Ground-state phase diagram of the hard-core lattice gas on the Shastry–Sutherland lattice

The infinite Shastry–Sutherland lattice has sites (1,−2), (−2,−1), (2,1), (−1,2), repeated with periods (6,0) and (0,6), with metric R² = x² + y². Each site has an occupation n = 0 or 1, and H = Σ V nᵢnⱼ − Σ μ nᵢ, counting each pair once, with couplings labelled by symmetry class. No two particles may form a pair of class 1, 2, 3, 4, 5 or 6.

class | R² | example | pairs per site
1 | 8 | (4,−1) to (2,1) | 1/2
2 | 10 | (2,1) to (−1,2) | 2
3 | 20 | (−2,−1) to (2,1) | 1
4 | 32 | (1,−2) to (5,2) | 1/2
5 | 34 | (1,−2) to (−4,1) | 2
6 | 36 | (−4,1) to (2,1) | 2
7 | 58 | (−5,−2) to (2,1) | 2
9 | 72 | (1,−2) to (−5,4) | 1

Bound the ground-state energy per site, E₀, for all real V₇, V₉ and μ.

With spatial averages θ = ⟨n⟩ and P = ⟨nᵢnⱼ⟩, the energy per site is E = −μθ + 2V₇P₇ + V₉P₉. An inequality that holds in every state of a small cluster can be averaged over all the cluster's symmetry images. That makes it a linear constraint on these moments in any configuration, periodic or not. Below, a, b, c, … are the values on a cluster's sites, in order, and brackets give the classes of their pairs.

On the triangle a (1,−2), b (2,1), c (−5,4) [ab excluded; bc in class 7; ac in 9], the integer N = a+b−c has ⟨N⟩ = θ and ⟨N²⟩ = 3θ − 2P₇ − 2P₉, so N(N−1) ≥ 0 gives L₁ = θ − P₇ − P₉ ≥ 0.
On the 4-site cluster a (1,−2), b (8,1), c (−1,2), d (1,4) [ac, ad, cd excluded; ab, bd in 7; bc in a further class 11, with R² = 82], N = a−b+c+d has ⟨N⟩ = 2θ and ⟨N²⟩ = 4θ − 4P₇ − 2P₁₁, so N(N−1) ≥ 0 gives θ − 2P₇ − P₁₁ ≥ 0. On a (−4,1), b (2,1), c (5,2), d (−1,8) [ab, bc excluded; ad, bd in 7; cd in 9; ac in 11], N = a+b+c−d has ⟨N⟩ = 2θ and ⟨N²⟩ = 4θ − 4P₇ − 2P₉ + 2P₁₁, so N(N−1) ≥ 0 gives θ − 2P₇ − P₉ + P₁₁ ≥ 0. Adding these two cancels P₁₁ and leaves L₂ = 2θ − 4P₇ − P₉ ≥ 0.
On a (1,−2), b (−2,−1), c (4,−1), d (2,1), e (−1,2), f (5,2), g (1,4), k (4,5) [ab, ac, ad, ae, af, ag, bc, bd, be, bg, cd, ce, cf, cg, ck, de, df, dg, dk, ef, eg, ek, fg, fk, gk excluded; ak, bf in 7; bk in 9], N = a+b+c+d+e+f+g+k has ⟨N⟩ = 8θ and ⟨N²⟩ = 8θ + 4P₇ + 2P₉, so (N−1)(N−2) ≥ 0 gives L₃ = 1 − 8θ + 2P₇ + P₉ ≥ 0.
On a (2,−5), b (1,−2), c (−2,−1), d (4,−1), e (2,1), f (8,1), g (−1,2), k (5,2), l (1,4), m (4,5), add these lines, whose means follow the arrows:
  −(b + c + d + e + g + k + l + m) → −8θ
  ag + bm + ck + fl → 4P₇
  cm − af → 0, in class 9
Over 25 allowed states the least sum is −1, so L₄ = 1 − 8θ + 4P₇ ≥ 0.
On a (−1,−4), b (1,−2), c (7,−2), d (−2,−1), e (4,−1), f (−4,1), g (2,1), k (−1,2), l (5,2), m (1,4), o (−2,5), add:
  −(b + d + e + f + g + k + m) → −7θ
  −lo → −P₇
  cm → P₉
  ef − ac → 0, in a further class 8, with R² = 68
Over 30 allowed states the least sum is −1, so L₅ = 1 − 7θ − P₇ + P₉ ≥ 0.

These, with the obvious P₇ ≥ 0 and P₉ ≥ 0, enclose a polytope with 6 vertices. As E is linear, its least value at a vertex bounds E₀ from below.

vertex | k with Lₖ = 0 | θ | P₇ | P₉ | E
I | 1, 2 | 0 | 0 | 0 | 0
II | 1, 4 | 1/8 | 0 | 1/8 | (V₉ − μ)/8
III | 3, 4 | 1/8 | 0 | 0 | −μ/8
IV | 1, 2, 3, 4, 5 | 3/20 | 1/20 | 1/10 | (2V₇ + 2V₉ − 3μ)/20
V | 2, 5 | 2/15 | 1/15 | 0 | (2V₇ − 2μ)/15
VI | 3, 5 | 3/22 | 1/22 | 0 | (2V₇ − 3μ)/22

Periodic structures realize these:
I: the empty lattice.
II: particles only where x − y ≡ 1 mod 12 (8-site cell).
III: particles only where 5x − y ≡ 1, 5 mod 24 (16-site cell).
IV: particles only where 4x + y ≡ 0, 5 mod 15 (20-site cell).
V: particles only at (−7,−10), (4,−7), (−5,−2), (2,1), (10,5), (−1,8), (8,13), (1,16), with periods (18,0), (0,30) (60-site cell).

No structure was found for VI, so the bounds do not meet everywhere. At μ = 1, V₇ = 0, V₉ = 1, for example, VI and V give −3/22 ≤ E₀ ≤ −2/15, a gap of 2.3% of the range of the realized vertices' energies, −2/15 to 0. A realized vertex is a ground state wherever no adjacent vertex (in brackets) is lower:
I: V₉ ≥ μ (II), μ ≤ 0 (III), 2V₇ + 2V₉ ≥ 3μ (IV), V₇ ≥ μ (V).
II: μ ≥ V₉ (I), V₉ ≤ 0 (III), 4V₇ ≥ V₉ + μ (IV).
III: μ ≥ 0 (I), V₉ ≥ 0 (II), 4V₇ + 4V₉ ≥ μ (IV), 8V₇ ≥ μ (VI).
IV: 3μ ≥ 2V₇ + 2V₉ (I), V₉ + μ ≥ 4V₇ (II), μ ≥ 4V₇ + 4V₉ (III), 2V₇ + μ ≥ 6V₉ (V), 3μ ≥ 2V₇ + 22V₉ (VI).
V: μ ≥ V₇ (I), 6V₉ ≥ 2V₇ + μ (IV), 14V₇ + μ ≤ 0 (VI).

The last table starts from the box in which each moment has its own range, and admits the Lₖ by cluster size. It counts the region's vertices and those that a structure realizes. The searches whose results were kept took 0.2 s, with candidate clusters and inequalities already listed.

inequalities | vertices | realized | relative volume
none | 8 | 1 | 3630
up to 3 sites | 4 | 1 | 605
up to 4 sites | 5 | 1 | 403
up to 8 sites | 5 | 3 | 1.08
up to 10 sites | 5 | 4 | 1.01
up to 11 sites | 6 | 5 | 1.00